A Delsarte–Yudin test of 15 mutually unbiased bases in dimension 16 as a ground state of 1/r⁶ on ℂP¹⁵

N = 240 pure states of a system with 16 levels act as classical particles. Unit vectors x and y have the distance r = √(1 − |⟨x,y⟩|²). The energy E sums 1/r⁶ over all 28680 pairs, and E₀ is its minimum. The candidate is 15 of the 17 mutually unbiased bases that are known to exist here.

Bounds are rounded outwards (lower ones down, upper ones up). Unlike other decimals, differences from a bound (also as percentages) use its printed value.

A vector is orthogonal to the 15 others of its basis, and has squared overlap 1/16 with the 224 in other bases.

With t = |⟨x,y⟩|², a pair has f(t) = 1/(1 − t)³. The zonal polynomials of ℂP¹⁵ are P₁ = (16t − 1)/15, P₂ = (153t² − 34t + 1)/120, P₃ = (1140t³ − 513t² + 54t − 1)/680, … Decimals are calculated from unrounded values, and then rounded.
t | partners n | f | P₁ | P₂ | P₃
0 | 15 | 1 | −1/15 | 1/120 | −1/680
1/16 | 224 | 4096/3375 | 0 | −9/2048 | 133/139264
So E/N = ½ Σ n f = 968129/6750. The candidate's structure factors S_k = 1 + Σ n P_k are S₁ = 0, S₂ = 9/64, S₃ = 5187/4352, so it's a 1-design. Any configuration's S_k are sums of squares, and for h = Σ c_k P_k,
2E/N = 240c₀ − h(1) + Σ n (f − h) + Σ_(k≥1) c_k S_k.
A bound needs h ≤ f and c₁, c₂, … ≥ 0.

Interpolating f at its own 0, 1/16, 1/16 gives Newton coefficients 1, 11536/3375, 125696/16875, and h = 14221/11475 + (43738/10125) P₁ + 5.84208 P₂. It proves E₀/N ≥ 143.015, and misses the candidate by (c₂S₂)/2 ≈ 0.41.

With S₁ = 0 the 239 partners have the mean t = 14/239, so Jensen's inequality suggests a tangent nearby. At t = 1/17, f = 4913/4096 and f′ = 250563/65536, so the tangent is h = 1.213519 + 3.584332 P₁. The slack f − h = (289/65536)(t − 1/17)²(1667 − 2278t + 867t²)/(1 − t)³ is nonnegative on [0, 1). Hence E₀/N ≥ (240c₀ − h(1))/2 ≈ (240 × 1.213519 − 4913/1024)/2, and
143.223 ≤ E₀/N ≤ 143.427.

These bounds differ by 0.204, which is 3.4% of the 5.95 saved over random positions. Of the slack, 93.9% comes from t = 0 and 6.1% from t = 1/16.